Two electrons in an oblate quantum dot

Two electrons in a trap with frequencies 1, 1 and 1.2 have the relative Hamiltonian H = p² + ¼[x² + y² + 1.44z²] + λ/r on ℝ³, in oscillator units, with λ = 4. E₁ ≤ E₂ ≤ … are its triplet levels that are odd in z, with angular momentum 2 about that axis.

Bounds, including ρ, are rounded outwards (lower ones down, upper ones up). Gaps come from the printed numbers.

At λ = 0, the levels 1.2(i + ½) + (j + 1), with i odd and j = 2, 4, …, begin with 4.8 at (1, 2), 6.8 at (1, 4), 7.2 at (3, 2), 8.8 at (1, 6) and 9.2 at (3, 4). The tangent 4/r ≥ 6/3.12 − 2r²/3.12³ takes 0.2634 off each squared trap frequency, leaving modes 1.08471 and 0.85825. So E₁ ≥ 6.124 from 1.92308 + 1.5 × 1.08471 + 3 × 0.85825 and E₂ ≥ 7.841 from 1.92308 + 1.5 × 1.08471 + 5 × 0.85825.

Trial functions are rᵏ Y(l, m = 2) exp(−0.275r²), with θ the angle from the z axis and |l| ≤ k ≤ D. H sends rᵏ to [l(l + 1) − k(k + 1)]rᵏ⁻² + λrᵏ⁻¹ + (1.1k + 1.65)rᵏ + (−0.0525 + 0.11 cos²θ)rᵏ⁺², and between l = 3, 5 and 7, cos²θ has diagonal 1/3, 17/39, 103/221 and couplings √(4/99) and √(96/1859).

Levels rise with λ, and if Eₙ₊₁ ≥ ρ, a state with mean η < ρ and variance σ² proves Eₙ ≥ η − σ²/(ρ − η). So start from E₅ ≥ 9.2, and raise λ while the Ritz value of E₄ (D = 28) stays under that.
λ | Ritz values just below η | η − σ²/(ρ − η) | from here on
1.1 | 5.21, 7.17, 7.55 | 9.1377 − (1.3×10⁻²²)/(9.2 − 9.1377) | E₄ ≥ 9.137

At λ = 4, take ρ = 9.137. On the lowest three Ritz vectors, each negative eigenvalue μ of H − ρ against (H − ρ)² gives one of Lehmann's lower bounds ρ + 1/μ, from E₃ down. E₁'s gap is relative to its Coulomb shift 1.44.
D | functions | E₃ | E₂ | E₁ | σ² for E₁ | gap | time
6 | 6 | [8.40, 8.51] | [8.033, 8.130] | [6.23877, 6.23943] | 0.0018 | 0.046% | 7 ms
8 | 12 | [8.4736, 8.4773] | [8.0889, 8.0926] | [6.2389954, 6.2390033] | 2.3×10⁻⁵ | 0.00055% | 10 ms
12 | 30 | [8.47669800, 8.47669873] | [8.09166791, 8.09166861] | [6.238999594, 6.238999595] | 1.2×10⁻⁹ | 6.9×10⁻⁸% | 20 ms
For E₁ alone, ρ = 7.841 would have served too. E₁'s trial state has weights 0.9864, 0.0135, 0.0001 in l = 3, 5, 7, and under 0.0001 in each other l.